Casimir bounds for Ni₉Cr₄ as an open chain of 13

Sites 1, 3, 5…9, 11, 13 are Ni²⁺ (s = 1); sites 2, 4, 10, 12 are Cr³⁺ (s = 3/2). H = Σ J Sᵢ·Sⱼ over 12 bonds (model values, cm⁻¹):
J = 20 on 2–3, 11–12
J = 10 on 6–7, 7–8
J = 4 on 5–6, 8–9
J = −4 on 1–2, 3–4, 4–5, 9–10, 10–11, 12–13
Bound E₀, the lowest of its 5,038,848 energies, by splitting H into solvable pieces.

Bounds are rounded outwards (lower ones down, upper ones up). Gaps, the slack and its shares come from the printed numbers.

If H is a sum of pieces, E₀ is at least the sum of their lowest eigenvalues. S(A) sums the spins on the sites A, so S(A)² = Σ s(s+1) + 2Σ Sᵢ·Sⱼ. Two such spins of sizes a and b, coupled to c (written a ⊗ b → c), have S(A)·S(B) = [c(c+1) − a(a+1) − b(b+1)]/2. Images are under (1 13)(2 12)(3 11)(4 10)(5 9)(6 8).

Minimizing each bond, E₀ ≥ −6×4×1×(3/2) − 2×20×1×(3/2 + 1) − 2×4×1×(1 + 1) − 2×10×1×(1 + 1) = −192. That would need S₆·S(5,7) = −2×2 = −4, below its minimum −3.

A star is a site with some of its neighbours. A linear program shares the couplings among stars:
  4 S₆·S(5,7) ≥ −4×1×(2 + 1) = −12; likewise S₈·S(7,9)
  6 S₇·S(6,8) ≥ −6×1×(2 + 1) = −18
  −4 S₁·S₂ ≥ −4×1×(3/2) = −6; likewise S₁₂·S₁₃
  20 S₂·S₃ ≥ −20×1×(3/2 + 1) = −50; likewise S₁₁·S₁₂
  −4 S₃·S₄ ≥ −4×1×(3/2) = −6; likewise S₁₀·S₁₁
  −4 S₄·S₅ ≥ −4×(3/2)×1 = −6; likewise S₉·S₁₀
Pairs in several pieces get their full J: 6 + 4 = 10 on 6–7 (and pairs equivalent by symmetry). So E₀ ≥ −2×12 − 18 − 2×6 − 2×50 − 2×6 − 2×6 = −178.

Any state's mean energy bounds E₀ from above. A collinear state with 3, 4, 5, 7, 9, 10, 11 down satisfies every bond and gives −2×30 − 2×10 − 6×6 − 2×4 = −124. In a coupled state Sᵢ acts as gᵢS(A) (projection theorem), with g = 1 at first. Joining A to B adds the energy K times the product S(A)·S(B), where K = Σ J gᵢgⱼ over the bonds between them:
  Align S(1,13) to 2: g = 1/2.
  Align S(4,5,9) to 7/2: g = 2/7 for s = 1 and 3/7 for s = 3/2, inner bonds −4×1.5 = −6.
  Align S(6,8) to 2: g = 1/2.
  S₂ with S₃, 3/2 ⊗ 1 → 1/2: product (0.75 − 3.75 − 2)/2 = −2.5, K = 20, energy −50; g scales by (3.75 − 2.5)/0.75 = 5/3 and −2/3.
  S(1,13) with S(2,3), 2 ⊗ 1/2 → 5/2: product (8.75 − 6 − 0.75)/2 = 1, K = −4×(1/2)×(5/3) = −10/3, energy −10/3; g scales by (6 + 1)/8.75 = 4/5 and 1/5.
  S(6,8) with S₇, 2 ⊗ 1 → 1: product (2 − 6 − 2)/2 = −3, K = 2×10×(1/2) = 10, energy −30; g scales by (6 − 3)/2 = 3/2 and −1/2.
  S₁₁ with S₁₂, 1 ⊗ 3/2 → 1/2: product (0.75 − 2 − 3.75)/2 = −2.5, K = 20, energy −50; g scales by (2 − 2.5)/0.75 = −2/3 and 5/3.
  S(1,2,3,13) with S(11,12), 5/2 ⊗ 1/2 → 3: product (12 − 8.75 − 0.75)/2 = 1.25, K = −4×(2/5)×(5/3) = −8/3, energy −10/3; g scales by (8.75 + 1.25)/12 = 5/6 and 1/6.
  S(4,5,9) with S(6,7,8), 7/2 ⊗ 1 → 5/2: product (8.75 − 15.75 − 2)/2 = −4.5, K = 2×4×(2/7)×(3/4) = 12/7, energy −54/7; g scales by (15.75 − 4.5)/8.75 = 9/7 and −2/7.
  S(4…9) with S₁₀, 5/2 ⊗ 3/2 → 4: product (20 − 8.75 − 3.75)/2 = 3.75, K = −4×(18/49) = −72/49, energy −270/49; g scales by (8.75 + 3.75)/20 = 5/8 and 3/8.
  S(1,2,3,11,12,13) with S(4…10), 3 ⊗ 4 → 1: product (2 − 12 − 20)/2 = −15, K = −4×(−1/9)×(135/392) − 4×(−1/9)×(3/8) = 47/147, energy −235/49.
So E₀ ≤ −6 − 2×50 − 2×10/3 − 30 − 54/7 − 270/49 − 235/49 < −160.68, with S = 1.

method | certified E₀ | relative gap to −167.14
12 bonds | ≥ −192.00 | 15%
+ 11 stars | ≥ −178.00 | 6.5%
+ mixtures of S(A)², S(B)², S(A)·S(B) on pairs, ≤ 6 connected sites, stars or bicliques (<0.1 s) | ≥ −178.00 | 6.5%
SDP, ⟨O†O⟩ ≥ 0 for O linear in the spins (42 moments, <0.1 s) | ≥ −231.28 | 38%
SDP, O quadratic (1611 moments, 2 s) | ≥ −167.78 | 0.38%
collinear | ≤ −124.00 | 26%
coupled | ≤ −160.68 | 3.9%
matrix-product state (76 multiplets kept, S = 1, 0.9 s) | ≤ −167.14 | 0

Uncertified ⟨Sᵢ·Sⱼ⟩, averaged over images, in the matrix-product state (coupled state in brackets): 1.23 (0.83) on 1–2, −2.43 (−2.50) on 2–3, 1.17 (0.60) on 3–4, 1.40 (1.44) on 4–5, −1.27 (−0.96) on 5–6, −1.46 (−1.50) on 6–7. The last split's slack, −167.14 + 178 = 10.86, divides among its pieces by how far their means in that state (from unrounded correlations) exceed their minima:
piece | mean | minimum | share with images
−4 S₃·S₄ | −4.67 | −6 | 24%
20 S₂·S₃ | −48.7 | −50 | 24%
−4 S₁·S₂ | −4.9 | −6 | 20%
4 S₆·S(5,7) | −10.93 | −12 | 20%
−4 S₄·S₅ | −5.59 | −6 | 8%
6 S₇·S(6,8) | −17.57 | −18 | 4%